Ground state of 5 logarithmic charges on the interval (−1, 1) beside 3 fixed charges

5 classical unit charges move on the interval (−1, 1), with the pair energy −ln|x − x′|. Each also has the energy U(x) = −ln|x + 1| − 5 ln|x| − 5 ln|x − 1|, from a charge 1 fixed at −1, a charge 5 fixed at 0 and a charge 5 fixed at 1. Find the lowest energy E₀, and how many charges lie on each side of 0.

Bounds, including the cost of any other n, are rounded outwards (lower ones down, upper ones up). Gaps come from the printed bounds.

With the order fixed, and the number n of charges left of 0, every term is convex, so the energy lies above its tangent plane and a stationary point is that sector's minimum. Following Stieltjes, let y = Π(x − x_i). The force on x_i from the other mobile charges is y″/(2y′), and must equal U′ = −1/(x + 1) − 5/x − 5/(x − 1). So (x³ − x)y″ + (22x² + 8x − 10)y′ vanishes at all 5 zeros of y, and is a multiple of y. The leading power fixes the factor as 130x + λ, with λ still free.

Moving 130xy to the left leaves a tridiagonal eigenvalue problem for λ:
1 ↦ −130x
x ↦ −108x² + 8x − 10
x² ↦ −84x³ + 16x² − 22x
x³ ↦ −58x⁴ + 24x³ − 36x²
x⁴ ↦ −30x⁵ + 32x⁴ − 52x³
x⁵ ↦ 40x⁵ − 70x⁴
The leading minors of λ minus this matrix, by the three-term recursion, are
λ
λ² − 8λ − 1300
λ³ − 24λ² − 3548λ + 20800
λ⁴ − 48λ³ − 5996λ² + 130144λ + 3432000
λ⁵ − 80λ⁴ − 7476λ³ + 394400λ² + 9968160λ − 172556800
λ⁶ − 120λ⁵ − 6376λ⁴ + 794240λ³ + 6783760λ² − 844585600λ − 304928000

The last has 6 real roots. Each gives a y with a different n, as isolating its zeros in interval arithmetic shows, so every sector is covered. Σx and E use the unrounded zeros.
λ | Σx | zeros | n | E, at least
−72.08 | −3.736 | −0.969, −0.896, −0.784, −0.636, −0.452 | 5 | 18.3495
−36.352 | −2.545 | −0.963, −0.876, −0.74, −0.553, 0.587 | 4 | 16.392583
−0.36 | −1.345 | −0.954, −0.846, −0.668, 0.457, 0.665 | 3 | 18.6240
36.719 | −0.109 | −0.94, −0.79, 0.362, 0.543, 0.715 | 2 | 25.0137
75.536 | 1.185 | −0.909, 0.291, 0.449, 0.602, 0.751 | 1 | 35.7461
116.537 | 2.551 | 0.238, 0.375, 0.512, 0.648, 0.779 | 0 | 51.2194
Each sector attains its E, so 16.392583 ≤ E₀ ≤ 16.392584, with n = 4. Any other n costs at least 1.9 more. For n = 4, y ≈ x⁵ + 2.545x⁴ + 1.792x³ − 0.2877x² − 0.7369x − 0.2027.

Cluster bounds, for comparison. Averaging over all subsets of m charges, E is 20/(m(m − 1)) times the mean energy of a subset in the weaker field tU, with t = (m − 1)/4. The same equation gives a subset's minimum. The last column is the gap per pair, relative to the unit coupling.
m | t | best positions | minimum | factor | lower bound | gap
2 | 1/4 | −0.908, 0.581 | 1.16305 | 10 | 11.630 | 48%
3 | 1/2 | −0.943, −0.701, 0.585 | 4.134298 | 10/3 | 13.780 | 26%
4 | 3/4 | −0.956, −0.825, −0.607, 0.586 | 9.18185 | 5/3 | 15.303 | 11%